Choosing moments to bound the energy of a seven-site cluster with 12 bonds in the Hubbard model

The seven sites have one orbital each, and the 12 bonds are 1–2–…–7, 1–6, 2–5, 2–7, 3–6, 4–6 and 4–7. The Hamiltonian is H = −t Σ hᵢⱼ + U Σ nᵢ↑nᵢ↓, where hᵢⱼ = Σσ (c†ᵢσ cⱼσ + h.c.) hops along a bond. Here t = 1 and U = 4, so energies are in units of t.

E₀ is the lowest energy of this finite lattice model with five electrons. Which of 11 families of constraints raise a lower bound on it most cheaply?

Bounds are rounded outwards (lower ones down, upper ones up), and in the table of candidates, shares between 1.5% and 2% are rounded down. Unless stated otherwise, gaps and percentages come from the printed numbers.

The one-electron levels are −3.591, −0.707, 0 (three times), 1.323 and 2.976, so five free electrons leave an open shell, with one in the three orbitals at 0, at a total of −8.60. With the interaction, the best determinant found gives E₀ ≤ −6.0822, and a Lanczos vector of spin 1/2 over 735 determinants gives E₀ ≤ −6.5347. Their difference, 0.4525, serves as the correlation energy.

A ground state chosen with total Sᶻ = ½ makes the matrix ⟨A†B⟩ positive semidefinite for A, B in any list of operators, and has ⟨A†(Σnᵢ − 5)⟩ = ⟨A†(Sᶻ − ½)⟩ = 0, so the least ⟨H⟩ under these conditions is a lower bound. The first list has 1, cᵢσ, nᵢ, nᵢ↑nᵢ↓, cᵢ↑cᵢ↓, the spins Sᵢ and their adjoints. Operators that lead to an impossible sector are set to annihilate the state. Averaging over the six permutations of the sites that preserve H leaves 155 unknown moments, and the bound is −8.5970, which up to rounding is no better than dropping the interaction. No state has the optimal moments found. They make site 2 empty, single and double with probabilities p₀ = 0.059, p₁ = 0.941 and p₂ = 0.000, for which Cauchy–Schwarz limits √(⟨h₁₂⟩² + ⟨h₂₃⟩² + ⟨h₂₅⟩² + ⟨h₂₇⟩²) to √(8p₁)(√p₀ + √p₂) = 0.67, yet they have √(1.745² + 0.366² + 0.366² + 0.366²) = 1.86.

At site 3 the equations of motion are
  [c₃↑, H] = −c₂↑ − c₄↑ − c₆↑ + 4n₃↓c₃↑,
  [n₃↓c₃↑, H] = 4n₃↓c₃↑ − (n₃↓c₂↑ − S⁻₃c₂↓ + c†₂↓c₃↑c₃↓) − (n₃↓c₄↑ − S⁻₃c₄↓ + c†₄↓c₃↑c₃↓) − (n₃↓c₆↑ − S⁻₃c₆↓ + c†₆↓c₃↑c₃↓).
They suggest some of these 11 candidates, each taken together with adjoints, spin-rotated images and i ↔ j:
- Hubbard operators: nᵢ↓cᵢ↑ on the 7 sites
- hops: Σσ c†ᵢσ cⱼσ on the 12 bonds
- spin-flip hops: c†ᵢ↑cⱼ↓ on the 12 bonds
- spin-dressed electrons: Sᶻᵢcⱼ↑ + S⁻ᵢcⱼ↓ on the 12 bonds
- charge-dressed electrons: nᵢcⱼ↑ on the 12 bonds
- pair-dressed holes: c†ⱼ↓cᵢ↑cᵢ↓ on the 12 bonds
- spin-3/2 operators: S⁺ᵢcⱼ↓ on the 12 bonds
- spin twists: Sᵢ×Sⱼ on the 12 bonds
- distant spin dressings: Sᶻᵢcₖ↑ + S⁻ᵢcₖ↓ on the 9 pairs i, k two bonds apart
- distant pair dressings: c†ₖ↓cᵢ↑cᵢ↓ on the 9 pairs i, k two bonds apart
- three-site density matrices: ρ ⪰ 0 on the 26 connected triples

Each round tries every candidate left. The table gives the share of the remaining gap that it closes, and in brackets the moments that it adds. Of those that close at least 2% and a third of the round's largest share, the best per added moment is kept. A row ends when its family is kept. We stop after six rounds. Figures for sets whose bounds aren't printed use unrounded values.

candidate | round 1 | round 2 | round 3 | round 4 | round 5 | round 6
Hubbard operators | 61% (64)
hops | 18% (129) | 0% (105) | 7% (99) | 4% (60) | 6% (33) | 7% (30)
spin-flip hops | 6% (233) | 0% (209) | 1.7% (185) | 1% (143) | 1% (104) | 0.5% (101)
spin-dressed electrons | 0% (288) | 59% (330) | 58% (489)
charge-dressed electrons | 14% (258) | 16% (294) | 20% (467) | 23% (515)
pair-dressed holes | 33% (231) | 8% (291) | 7% (443) | 7% (530) | 14% (645) | 42% (508)
spin-3/2 operators | 0% (422) | 4% (470) | 2% (635) | 13% (404) | 13% (507) | 14% (573)
spin twists | 0% (72) | 0% (72) | 1% (72) | 0.1% (42) | 0.1% (42) | 0% (42)
distant spin dressings | 0% (176) | 54% (206)
distant pair dressings | 5% (146) | 12% (190) | 13% (279) | 11% (392) | 20% (489)
three-site density matrices | 45% (1507) | 47% (1443) | 32% (1383) | 29% (1104) | 30% (911) | 31% (803)

round | added | moments | largest block | seconds for the kept set | E₀ ≥ | gap/correlation energy
1 | Hubbard operators | 219 | 17 | 0.1 | −7.3434 | 179%
2 | distant spin dressings | 425 | 25 | 0.3 | −6.9055 | 82%
3 | spin-dressed electrons | 914 | 43 | 1.6 | −6.6892 | 34%
4 | charge-dressed electrons | 1429 | 61 | 6.6 | −6.6538 | 26%
5 | distant pair dressings | 1918 | 74 | 11 | −6.6304 | 21%
6 | pair-dressed holes | 2426 | 92 | 14 | −6.5899 | 12%

The spin-dressed electrons work together with the Hubbard operators: they raise the bound by under 0.001 in round 1, but by 0.476 in round 2. Once the Hubbard operators are in, the gain from pair-dressed holes falls from 0.688 to 0.068. Leaving one family out of the final set multiplies its gap by 9.2 (Hubbard operators), 3.3 (distant spin dressings), 2.8 (spin-dressed electrons), 1.82 (charge-dressed electrons), 1.87 (distant pair dressings) and 1.73 (pair-dressed holes).

Here are some uncertified moments of the optima found, beside the symmetry-averaged trial state's. Spin correlations are left out where the energy needn't fix them yet.

moment | round 1 | round 2 | round 6 | trial state
⟨n₁⟩ | 0.813 | 0.763 | 0.840 | 0.929
⟨n₂⟩ | 0.760 | 0.733 | 0.810 | 0.912
⟨n₃⟩ | 0.732 | 0.747 | 0.702 | 0.630
⟨n₄⟩ | 0.626 | 0.679 | 0.668 | 0.694
⟨n₆⟩ | 0.605 | 0.584 | 0.577 | 0.573
⟨n₁↑n₁↓⟩ | 0.013 | 0.019 | 0.030 | 0.043
⟨n₂↑n₂↓⟩ | 0.022 | 0.031 | 0.047 | 0.064
⟨n₃↑n₃↓⟩ | 0.016 | 0.025 | 0.025 | 0.024
⟨n₄↑n₄↓⟩ | 0.022 | 0.050 | 0.052 | 0.063
⟨n₆↑n₆↓⟩ | 0.028 | 0.035 | 0.041 | 0.045
⟨h₁₂⟩ | 0.901 | 1.174 | 0.976 | 1.099
⟨h₁₆⟩ | 0.543 | 0.281 | 0.366 | 0.258
⟨h₂₃⟩ | 0.510 | 0.372 | 0.402 | 0.367
⟨h₃₄⟩ | 0.697 | 0.705 | 0.674 | 0.682
⟨h₃₆⟩ | 0.626 | 0.690 | 0.671 | 0.712
⟨h₄₆⟩ | 0.929 | 0.993 | 0.985 | 1.043
⟨S₁·S₂⟩ | – | – | −0.353 | −0.529
⟨S₁·S₆⟩ | – | – | −0.033 | −0.031
⟨S₂·S₃⟩ | – | – | −0.018 | −0.015
⟨S₃·S₄⟩ | – | – | −0.063 | −0.062
⟨S₃·S₆⟩ | – | – | −0.058 | −0.065
⟨S₄·S₆⟩ | – | – | −0.144 | −0.154

With the multipliers checked in interval arithmetic, the families kept give −6.5899 ≤ E₀ ≤ −6.5347. For other values of U, here is the bracket with the first list and Hubbard operators, and the share of it that one more family closes.

U | −8 | −2 | 1 | 2 | 8 | 16
E₀ ≤ | −20.607 | −11.015 | −7.848 | −7.285 | −5.814 | −5.293
E₀ ≥ | −22.134 | −11.380 | −7.984 | −7.673 | −6.932 | −6.491
hops | 0% | 0% | 0% | 0% | 0% | 0%
spin-flip hops | 0% | 2% | 0.3% | 0% | 0% | 0%
spin-dressed electrons | 8% | 19% | 60% | 62% | 55% | 52%
charge-dressed electrons | 26% | 37% | 34% | 21% | 15% | 16%
pair-dressed holes | 17% | 26% | 22% | 12% | 7% | 5%
spin-3/2 operators | 4% | 6% | 5% | 4% | 3% | 2%
spin twists | 0% | 0% | 0% | 0% | 0% | 0%
distant spin dressings | 12% | 28% | 58% | 56% | 53% | 46%
distant pair dressings | 21% | 28% | 19% | 15% | 9% | 6%
three-site density matrices | 50% | 59% | 57% | 54% | 46% | 44%